Consistent marginals for the spin-1 Ising J₁–J₂ chain with off-diagonal exchange and a three-spin term

Each site n ∈ ℤ has a spin Sₙ of length 1 (ħ = 1), and

H = Σₙ [−SˣₙSˣₙ₊₁ − 1.5 SˣₙSˣₙ₊₂ + SᶻₙSˣₙ₊₁ + SˣₙSᶻₙ₊₁ + SˣₙSᶻₙ₊₁Sˣₙ₊₂ + SʸₙSᶻₙ₊₁Sʸₙ₊₂].

Bound the ground-state energy per site, e, by requiring a cluster's density matrix to look translation invariant.

Gaps and percentages come from the printed, rounded numbers, unless stated otherwise.

On S₁S₂S₃, sharing each term equally among its copies gives

K = −(1/2) (Sˣ₁Sˣ₂ + Sˣ₂Sˣ₃) − (3/2) Sˣ₁Sˣ₃ + (1/2) (Sᶻ₁Sˣ₂ + Sˣ₁Sᶻ₂ + Sᶻ₂Sˣ₃ + Sˣ₂Sᶻ₃) + Sˣ₁Sᶻ₂Sˣ₃ + Sʸ₁Sᶻ₂Sʸ₃,

whose translates add up to H. The lowest of the 27 levels of K is −3.8353. So e ≥ −3.836 (bounds are verified and rounded outwards). Averaged over translations, the true state has the same reduced density matrix (marginal) on S₁S₂ and S₂S₃, and minimizing ⟨K⟩ under that condition raises the bound to −3.240. To see what matters, each row below requires one more operator to have the same mean on all its copies in the cluster. Each was picked for its gain and simplicity, from up to 13 tried at that step. Any last rows that gained almost nothing are left out.

operator | copies' means in the previous optimal density matrix | e ≥ | part of the full gain so far | lost if only this row is dropped (from unrounded values)
Sᶻₙ | −0.07, −0.88, −0.07 | −3.323 | 86% | 0.4%
(Sˣₙ)² | 0.894, 0.816, 0.894 | −3.287 | 92% | 4%
Sˣₙ(Sᶻₙ₊₁)² | 0.58, 0.50 | −3.265 | 96% | 3%
SᶻₙSˣₙ₊₁ | −0.380, −0.413 | −3.259 | 97% | 1%

The multipliers of these conditions add terms that cancel between translates. Rounded, they give the certificate

K′ = −0.5 Sˣ₁Sˣ₂ − 0.5 Sˣ₂Sˣ₃ − 1.5 Sˣ₁Sˣ₃ + 0.5 (Sᶻ₁Sˣ₂ + Sˣ₁Sᶻ₂) + 0.5 (Sᶻ₂Sˣ₃ + Sˣ₂Sᶻ₃) + Sˣ₁Sᶻ₂Sˣ₃ + Sʸ₁Sᶻ₂Sʸ₃ + 0.3 Sᶻ₂ − 0.3 Sᶻ₃ + 0.2 (Sˣ₁)² − 1.7 (Sˣ₂)² + 1.5 (Sˣ₃)² + 0.5 Sˣ₁(Sᶻ₂)² − 0.5 Sˣ₂(Sᶻ₃)² + 0.4 Sᶻ₁Sˣ₂ − 0.4 Sᶻ₂Sˣ₃.

The lowest of the 27 levels of K′ is −3.2699. So e ≥ −3.270. The last row's −3.259 uses the multipliers before rounding, and the full −3.240 uses all the conditions, in separate certificates.

Matrix-product states of bond dimension χ give e ≤ −3.2091 (χ = 2), −3.2101 (χ = 4) and −3.2102 (χ = 8 to 32). The best product state found has −3.1692, so the correlation energy is about 0.0410. The table's three lower bounds impose no condition, equal means for the terms of H, and equal marginals. The gap from the third to −3.2102 is given relative to the correlation energy.

cluster | states | no condition | terms of H | marginals | gap | time
S₁S₂S₃ | 27 | −3.836 | −3.836 | −3.240 | 73% | 0.03 s
S₁…S₄ | 81 | −3.303 | −3.228 | −3.2186 | 20% | 0.2 s

Hence −3.2186 ≤ e ≤ −3.2102. The lower bound comes from the marginals on S₁…S₄, by a separate certificate that is not printed. On S₁…S₄, operators outside H close 53% of the gap left at −3.228.

uncertified mean | optimum on 3 spins | on 4 | trial state
SˣₙSˣₙ₊₁ | 0.812 | 0.802 | 0.812
SˣₙSˣₙ₊₂ | 0.812 | 0.817 | 0.821
SᶻₙSˣₙ₊₁ + SˣₙSᶻₙ₊₁ | −0.763 | −0.793 | −0.784
SˣₙSᶻₙ₊₁Sˣₙ₊₂ + SʸₙSᶻₙ₊₁Sʸₙ₊₂ | −0.446 | −0.398 | −0.384
Sᶻₙ | −0.400 | −0.411 | −0.408
(Sˣₙ)² | 0.904 | 0.906 | 0.910
Sˣₙ(Sᶻₙ₊₁)² | 0.527 | 0.543 | 0.542
SᶻₙSˣₙ₊₁ | −0.381 | −0.397 | −0.392

The optimum has entropy under 0.01 bits on S₁S₂S₃ but 0.15 on S₁S₂, a drop that no translation-invariant state can have. On S₁…S₄ the drop is 0.094 bits.

With coefficient g on O = SˣₙSᶻₙ₊₁Sˣₙ₊₂ + SʸₙSᶻₙ₊₁Sʸₙ₊₂, equal marginals within S₁…S₄ and freshly optimized trial states with χ ≤ 16 give:

g | e ≥ | e ≤ | product state | gap | ⟨O⟩ at the optimum | in the trial state
0.25 | −2.9416 | −2.9395 | −2.9263 | 16% | −0.337 | −0.334
0.5 | −3.0288 | −3.0255 | −3.0049 | 16% | −0.360 | −0.354
1 | −3.2186 | −3.2102 | −3.1692 | 20% | −0.398 | −0.384
1.5 | −3.426 | −3.407 | −3.340 | 28% | −0.428 | −0.406
2 | −3.646 | −3.614 | −3.516 | 33% | −0.454 | −0.422